H₅⁴⁺ as a centred square, lowest π state: a lower bound from the local energy of a combination of Slater functions

An electron moves around these fixed nuclei, with positions (x, y, z) in bohr:
  1: charge 1 at (0, 0, 0)
  2: charge 1 at (3.6, 0, 0)
  3: charge 1 at (0, 3.6, 0)
  4: charge 1 at (−3.6, 0, 0)
  5: charge 1 at (0, −3.6, 0)
E is the lowest level that is odd in z. In atomic units, without the constant repulsion between the nuclei, H = −∇²/2 + V, where V is the sum over the nuclei of −(charge)/(distance from the nucleus). The lowest such state is χ = z times a positive function, as it has no nodes beyond those that its symmetry forces. Since ∇²χ = 0, ∇²(χf) = χΔf, where Δf = ∇²f + 2∇χ·∇f/χ.
A variational calculation with many Gaussians gives E ≈ −1.0320 (computed). The task is to prove a lower bound without a basis set.

Terms that are alike share a coefficient, and are written as sums:
  Σ is over all the nuclei
  Σ_A is over nucleus 1
  Σ_B is over nuclei 2, 3, 4 and 5
  Σ_K is over the pairs (1, 2), (1, 3), (1, 4) and (1, 5), 3.6 apart
  Σ_L is over the pairs (2, 3), (2, 5), (3, 4) and (4, 5), 5.1 apart
  Σ_T is over the triples (1, 2, 3), (1, 2, 5), (1, 3, 4) and (1, 4, 5)
Inside a sum, a, b and d are the electron's distances from the first, second and third nucleus. So |∇a| = 1 and Δa = 4/a, and c = ∇a·∇b is the cosine of the angle between the directions to the two nuclei. Also r² = x² + y² + z².

For a positive function P, which may have cusps but no kink across a surface, the local energy of φ = χP is
  W = Hφ/φ = V − ΔP/(2P).
For any state ψ of this symmetry, integration by parts gives ⟨ψ|H − W|ψ⟩ = ∫|∇ψ − ψ∇φ/φ|²/2 ≥ 0, so E ≥ inf W (Barta's inequality). If P is a linear combination of fixed functions, W ≥ a given bound is one linear constraint on the coefficients for each point, so the best bound comes from linear programs, and needs no integrals. Only a few constraints are active. Adding a multiple of f to P changes W at the rate ((V − W)f − Δf/2)/P. The sum of these rates, weighted by the active constraints' Lagrange multipliers, is the rate at which the best bound starts to change, so it gives the coefficient's sign. The exception is an f that outgrows P far away, as a negative coefficient would then make P negative. Limits are for ε → 0⁺. Where W diverges, the constraint is that its leading coefficient is not negative, and the rates are those of that coefficient. The rates use the printed coefficients. Multipliers and optimized values are only computed. The multipliers add up to 1, apart from those where W diverges, and negligible ones are left out. “Proved” means that P > 0 and W ≥ the bound were verified for all configurations by interval arithmetic on boxes, with 1/r as a coordinate far away, and with each pole bounded through its coefficient. Proved bounds are rounded down, and the gaps and their percentages come from the bounds and E as printed.

Far away, W tends to −k²/2 if P falls off as exp(−kr), so the bound can only approach E if k ≤ √(−2E) ≈ 1.44. Start with equal orbitals on all the nuclei, P = Σ(exp(−1.3a)). At a nucleus, W has a pole with coefficient 2.6/P minus the charge. For one nucleus of each kind:
  nucleus 1: P ≈ 1.037, coefficient 1.507
  nucleus 2: P ≈ 1.012, coefficient 1.569
No pole is negative, and E ≥ −1.38 is proved, which leaves a gap of 0.35 to the computed E. W is lowest at (1.6, 1.6, 0), 2.3 from nucleus 1, which is constraint (1).

Each new term comes from a scan of simple ones, with exponents and constants sized from the variational calculation. Every candidate in turn is added, with all the coefficients roughly optimized, and is set aside if that fails or makes them very large. One of the rest is picked by how close its bound comes to the computed E, with a penalty for a long formula. The other candidates shown are sampled afterwards, favouring those that gain, but leaving out any that beat it or nearly tie. Pairs of the candidates shown are tried too, though some may be skipped. A pair is kept only if it looks clearly better than those tried that include the term picked and have no tiny coefficient. The search also tries dropping a term that it added earlier. These tries are reported only when they are adopted.

Round 1. About 70 candidates are tried for a term βf, including these:
  f = Σ_K((a − b) exp(−1.3a)), Δf = Σ_K((4/a − 5.2(a − b)/a − 4/b + 2.6(c − 1) + 1.69(a − b)) exp(−1.3a)).
  f = Σ_K(ab exp(−a − b)), Δf = Σ_K((4a/b + 4b/a − 6a − 6b + 2c + 2ab − 2ac − 2bc + 2abc) exp(−a − b)).
  f = Σ_K(ab exp(−2a − 2b)), Δf = Σ_K((4a/b + 4b/a − 12a − 12b + 2c + 8ab − 4ac − 4bc + 8abc) exp(−2a − 2b)).
  f = Σ_L((a − b) exp(−1.3a) + (b − a) exp(−1.3b)), Δf = Σ_L((4/a − 5.2(a − b)/a − 4/b + 2.6(c − 1) + 1.69(a − b)) exp(−1.3a) + (−4/a + 4/b − 5.2(b − a)/b + 2.6(c − 1) + 1.69(b − a)) exp(−1.3b)).
With all the coefficients optimized again:
  f | rate at (1) | best β | bound
  Σ_K((a − b) exp(−1.3a)) | 0.57 | 0.050 | −1.34
  Σ_K(ab exp(−a − b)) | 0.44 | 0.29 | −1.27
  Σ_K(ab exp(−2a − 2b)) | 0.0020 | 5.5 | −1.37
  Σ_L((a − b) exp(−1.3a) + (b − a) exp(−1.3b)) | 1.8 | 0.078 | −1.23
Keep Σ_L((a − b) exp(−1.3a) + (b − a) exp(−1.3b)), so that P = Σ(exp(−1.3a)) + β Σ_L((a − b) exp(−1.3a) + (b − a) exp(−1.3b)).
With β = 0.078, E ≥ −1.24 is proved, which leaves a gap of 0.21.
At the optimum, the active constraints are:
  (1) (1.1, 1.1, 2.4), 2.9 from nucleus 1: multiplier 1
  (2) (3.6 + ε, 0, 0), on nucleus 2: the coefficient of 1/ε in W, multiplier 0.01

Round 2. About 70 candidates are tried for a term γf, including these:
  f = Σ_K((a + b)² exp(−0.65a − 0.65b)), Δf = Σ_K((8(a + b)/a − 2.6(a + b)²/a + 8(a + b)/b − 2.6(a + b)²/b + 4(1 + c) − 5.2(1 + c)(a + b) + 0.845(1 + c)(a + b)²) exp(−0.65a − 0.65b)). It outgrows P far away, so γ ≥ 0.
  f = Σ_T((a + b + d) exp(−0.44a − 0.44b − 0.44d)).
  f = Σ_T(abd exp(−0.44a − 0.44b − 0.44d)).
  f = Σ_L((a + b) exp(−0.65a − 0.65b)), Δf = Σ_L((4/a − 2.6(a + b)/a + 4/b − 2.6(a + b)/b − 2.6(1 + c) + 0.845(1 + c)(a + b)) exp(−0.65a − 0.65b)). It outgrows P far away, so γ ≥ 0.
With all the coefficients optimized again:
  f | rates at (1), (2) | weighted sum | best γ | bound
  Σ_K((a + b)² exp(−0.65a − 0.65b)) | 11, −7.7 | 11 | 0.0032 | −1.219
  Σ_T((a + b + d) exp(−0.44a − 0.44b − 0.44d)) | 1.4, −0.78 | 1.4 | 0.54 | −1.124
  Σ_T(abd exp(−0.44a − 0.44b − 0.44d)) | 7.4, −8.5 | 7.3 | 0.0023 | −1.225
  Σ_L((a + b) exp(−0.65a − 0.65b)) | 0.48, −0.24 | 0.48 | 0.22 | −1.194
Keep Σ_T((a + b + d) exp(−0.44a − 0.44b − 0.44d)), so that P = Σ(exp(−1.3a)) + β Σ_L((a − b) exp(−1.3a) + (b − a) exp(−1.3b)) + γ Σ_T((a + b + d) exp(−0.44a − 0.44b − 0.44d)).
With γ = 0.6 and β = 0.07, E ≥ −1.127 is proved, which leaves a gap of 0.095.
At the optimum, the active constraints are:
  (1) (1.54, 0.5, 0), 1.6 from nucleus 1: multiplier 1
  (2) (3.6 + ε, 0, 0), on nucleus 2: the coefficient of 1/ε in W, multiplier 0.012

Round 3. About 70 candidates are tried for a term δf, including these:
  f = Σ_T(exp(−0.44a − 0.44b − 0.44d)).
  f = Σ_L(exp(−a − b)), Δf = Σ_L((−4/a − 4/b + 2 + 2c) exp(−a − b)).
  f = Σ_K(ab exp(−0.65a − 0.65b)), Δf = Σ_K((4a/b + 4b/a − 1.3a(3 + c) − 1.3b(3 + c) + 2c + 0.845ab(1 + c)) exp(−0.65a − 0.65b)). It outgrows P far away, so δ ≥ 0.
  f = Σ_A(a² exp(−2a)), Δf = Σ_A((10 − 16a + 4a²) exp(−2a)).
  f = Σ_K((a − b) exp(−1.3a)).
  f = Σ_K((a + b)² exp(−0.65a − 0.65b)). It outgrows P far away, so δ ≥ 0.
With all the coefficients optimized again:
  f | rates at (1), (2) | weighted sum | best δ | bound
  Σ_T(exp(−0.44a − 0.44b − 0.44d)) | 0.036, −0.024 | 0.036 | 0.79 | −1.100
  Σ_L(exp(−a − b)) | 0.0022, 0.020 | 0.0024 | 4.8 | −1.115
  Σ_K(ab exp(−0.65a − 0.65b)) | −0.31, −1.6 | −0.33 | no gain (meaning under about 1% of what is left to gain)
  Σ_A(a² exp(−2a)) | 0.060, −0.020 | 0.060 | 1.1 | −1.084
  Σ_K((a − b) exp(−1.3a)) | 0.14, 0.091 | 0.14 | 0.047 | −1.121
  Σ_K((a + b)² exp(−0.65a − 0.65b)) | −1.6, −3.5 | −1.6 | no gain
Keep Σ_A(a² exp(−2a)), so that P = Σ(exp(−1.3a)) + β Σ_L((a − b) exp(−1.3a) + (b − a) exp(−1.3b)) + γ Σ_T((a + b + d) exp(−0.44a − 0.44b − 0.44d)) + δ Σ_A(a² exp(−2a)).
With δ = 1.1, γ = 0.5 and β = 0.073, E ≥ −1.086 is proved, which leaves a gap of 0.054.

Round 4. So far k = 1.3. Try other values in P = Σ(exp(−ka)) + β Σ_L((a − b) exp(−ka) + (b − a) exp(−kb)) + γ Σ_T((a + b + d) exp(−ka/3 − kb/3 − kd/3)) + δ Σ_A(a² exp(−2a)), with k/3 rounded up to two digits, optimizing the coefficients for each:
  k = 1: −1.154
  k = 1.1: −1.149
  k = 1.2: −1.126
  k = 1.3: −1.084
  k = 1.4: −1.075
Keep k = 1.4, so that P = Σ(exp(−1.4a)) + β Σ_L((a − b) exp(−1.4a) + (b − a) exp(−1.4b)) + γ Σ_T((a + b + d) exp(−0.47a − 0.47b − 0.47d)) + δ Σ_A(a² exp(−2a)).
With δ = 0.6, γ = 1.8 and β = 0.07, E ≥ −1.076 is proved, which leaves a gap of 0.044.
At the optimum, the active constraints are:
  (1) (0, 0, 2.8), 2.8 from nucleus 1: multiplier 0.91
  (2) (0.62, 0.62, 0), 0.88 from nucleus 1: multiplier 0.09
  (3) (3.6 + ε, 0, 0), on nucleus 2: the coefficient of 1/ε in W, multiplier 0.0014

Round 5. About 70 candidates are tried for a term ηf, including these:
  f = Σ_K(exp(−0.7a − 1.4b)), Δf = Σ_K((−2.8/a − 5.6/b + 2.45 + 1.96c) exp(−0.7a − 1.4b)).
  f = Σ_L(ab exp(−a − b)), Δf = Σ_L((4a/b + 4b/a − 6a − 6b + 2c + 2ab − 2ac − 2bc + 2abc) exp(−a − b)).
  f = Σ_B(a² exp(−2a)), Δf = Σ_B((10 − 16a + 4a²) exp(−2a)).
  f = Σ_A(a exp(−2a)), Δf = Σ_A((4/a − 12 + 4a) exp(−2a)).
  f = Σ_L(b exp(−1.4a) + a exp(−1.4b)), Δf = Σ_L((4/b − 5.6b/a + 1.96b − 2.8c) exp(−1.4a) + (4/a − 5.6a/b + 1.96a − 2.8c) exp(−1.4b)). It outgrows P far away, so η ≥ 0.
  f = Σ_K(ab exp(−0.7a − 0.7b)), Δf = Σ_K((4a/b + 4b/a − 1.4a(3 + c) − 1.4b(3 + c) + 2c + 0.98ab(1 + c)) exp(−0.7a − 0.7b)). It outgrows P far away, so η ≥ 0.
With all the coefficients optimized again:
  f | rates at (1), (2), (3) | weighted sum | best η | bound
  Σ_K(exp(−0.7a − 1.4b)) | −0.0023, 0.0042, 0.16 | −0.0015 | −0.75 | −1.074
  Σ_L(ab exp(−a − b)) | −0.0067, −0.017, −0.15 | −0.0078 | −2.1 | −1.060
  Σ_B(a² exp(−2a)) | −0.016, −0.034, −0.0024 | −0.018 | −0.37 | −1.071
  Σ_A(a exp(−2a)) | −0.0078, 0.093, −0.0033 | 0.0013 | no gain
  Σ_L(b exp(−1.4a) + a exp(−1.4b)) | −0.086, −0.21, 21 | −0.068 | no gain
  Σ_K(ab exp(−0.7a − 0.7b)) | 0.089, −0.46, −0.79 | 0.038 | 0.10 | −1.069
Keep Σ_L(ab exp(−a − b)), so that P = Σ(exp(−1.4a)) + β Σ_L((a − b) exp(−1.4a) + (b − a) exp(−1.4b)) + γ Σ_T((a + b + d) exp(−0.47a − 0.47b − 0.47d)) + δ Σ_A(a² exp(−2a)) + η Σ_L(ab exp(−a − b)).
With η = −2.1, δ = 0.7, γ = 1.99 and β = 0.07, E ≥ −1.061 is proved, which leaves a gap of 0.029.

Round 6. About 70 candidates are tried for a term ζf, including these:
  f = Σ_L(ab exp(−0.7a − 0.7b)), Δf = Σ_L((4a/b + 4b/a − 1.4a(3 + c) − 1.4b(3 + c) + 2c + 0.98ab(1 + c)) exp(−0.7a − 0.7b)). It outgrows P far away, so ζ ≥ 0.
  f = Σ_K(exp(−1.4a)/(10 + b)), Δf = Σ_K((−5.6/(a(10 + b)) + 1.96/(10 + b) − 4/(b(10 + b)²) + 2.8c/(10 + b)² + 2/(10 + b)³) exp(−1.4a)).
  f = exp(−1.4√(5 + r²)), Δf = (1.96r²/(5 + r²) + 1.4r²/((5 + r²)√(5 + r²)) − 7/√(5 + r²)) exp(−1.4√(5 + r²)).
  f = Σ_B(exp(−1.4a)), Δf = Σ_B((1.96 − 5.6/a) exp(−1.4a)).
  f = Σ_L((a + b)² exp(−0.7a − 0.7b)), Δf = Σ_L((8(a + b)/a − 2.8(a + b)²/a + 8(a + b)/b − 2.8(a + b)²/b + 4(1 + c) − 5.6(1 + c)(a + b) + 0.98(1 + c)(a + b)²) exp(−0.7a − 0.7b)). It outgrows P far away, so ζ ≥ 0.
With all the coefficients optimized again:
  f | best ζ | bound
  Σ_L(ab exp(−0.7a − 0.7b)) | no gain
  Σ_K(exp(−1.4a)/(10 + b)) | 85 | −1.0532
  exp(−1.4√(5 + r²)) | 10 | −1.0548
  Σ_B(exp(−1.4a)) | −0.86 | −1.0535
  Σ_L((a + b)² exp(−0.7a − 0.7b)) | no gain
Keep Σ_K(exp(−1.4a)/(10 + b)), so that P = Σ(exp(−1.4a)) + β Σ_L((a − b) exp(−1.4a) + (b − a) exp(−1.4b)) + γ Σ_T((a + b + d) exp(−0.47a − 0.47b − 0.47d)) + δ Σ_A(a² exp(−2a)) + η Σ_L(ab exp(−a − b)) + ζ Σ_K(exp(−1.4a)/(10 + b)).
With ζ = 80, η = −60, δ = 15, γ = 56.8 and β = −0.32, E ≥ −1.054 is proved, which leaves a gap of 0.022.
The search went further, but those steps are left out, as each gained little or was not proved.

In all, P = Σ(exp(−1.4a)) − 0.32 Σ_L((a − b) exp(−1.4a) + (b − a) exp(−1.4b)) + 56.8 Σ_T((a + b + d) exp(−0.47a − 0.47b − 0.47d)) + 15 Σ_A(a² exp(−2a)) − 60 Σ_L(ab exp(−a − b)) + 80 Σ_K(exp(−1.4a)/(10 + b))
gives E ≥ −1.054. The gap is 2.1% of the binding energy, −E.